A ring of 12 squares around 2/5 of a flux quantum

· A B C D E
· F ○ ○ G ·
H I J K L ·

A flux f = 2/5 threads the hole ○, and the lettered unit squares are field-free, with Neumann walls. Bound the lowest eigenvalue λ₁ of the continuum magnetic Laplacian.

Bounds, including those on the difference between two levels, are rounded outwards (lower ones down, upper ones up). Gaps and that difference come from the printed bounds.

For an upper bound, let ψ have constant modulus, and let its phase change only across the strips from the hole to the outside: B, C, F, G, J and K of length 1. They add like resistors, to Σ1/length = 6, so λ₁ ≤ (4π/5)²/(12×6) ≤ 0.0878.

From below, split ψ into its means on the squares and a remainder, which costs at least π². That gives 1/λ₁ ≤ 1/a + 1/π², where a is the lowest level of the squares' graph Laplacian, with the phase 4π/5 on IJ. Less 0.0516, that matrix has these Gaussian pivots:

square | neighbours | diagonal | pivot
A | B F | 1.9484 | 1.948
B | A C | 1.9484 | 1.435
C | B D | 1.9484 | 1.252
D | C E G | 2.9484 | 2.149
E | D | 0.9484 | 0.483
F | A I | 1.9484 | 1.075
G | D L | 1.9484 | 0.972
H | I | 0.9484 | 0.948
I | F H J | 2.9484 | 0.903
J | I K | 1.9484 | 0.841
K | J L | 1.9484 | 0.759
L | G K | 1.9484 | 0.00080

All 12 are positive, so a > 0.0516 and λ₁ ≥ 0.0513. On Crouzeix–Raviart triangles of diameter h:

h | edges | Liu's bound | linear Ritz | gap/Ritz | time
1 | 84 | 0.0572 | 0.0708 | 19% | 10 ms
1/2 | 312 | 0.0605 | 0.0660 | 8.3% | 30 ms
1/4 | 1200 | 0.0619 | 0.0642 | 3.6% | 50 ms
1/8 | 4704 | 0.06259 | 0.06345 | 1.4% | 0.2 s

Given Liu's bound on a higher level, Lehmann–Goerisch with quartic elements encloses two.

f | graph bound | given | λ₁ | λ₂ | strips' bound
1/12 | 0.00227 | λ₃ ≥ 0.496 | 0.002791 to 0.002792 | 0.2719 to 0.2720 | π²/2592 ≤ 0.00381
1/6 | 0.00910 | λ₃ ≥ 0.53 | 0.01113 to 0.01114 | 0.2416 to 0.2417 | π²/648 ≤ 0.0153
1/4 | 0.0203 | λ₃ ≥ 0.573 | 0.02494 to 0.02495 | 0.2044 to 0.2046 | π²/288 ≤ 0.0343
1/3 | 0.0358 | λ₃ ≥ 0.618 | 0.04406 to 0.04407 | 0.1663 to 0.1664 | π²/162 ≤ 0.0610
2/5 | 0.0513 | λ₃ ≥ 0.653 | 0.06300 to 0.06301 | 0.1371 to 0.1372 | 2π²/225 ≤ 0.0878
5/12 | 0.0555 | λ₃ ≥ 0.662 | 0.06822 to 0.06823 | 0.1300 to 0.1301 | 25π²/2592 ≤ 0.0952
1/2 | 0.0790 | λ₃ ≥ 0.702 | 0.0970846 to 0.0970881 | 0.0970847 to 0.0970881 | π²/72 ≤ 0.138

At f = 1/2 they differ by at most 0.004%.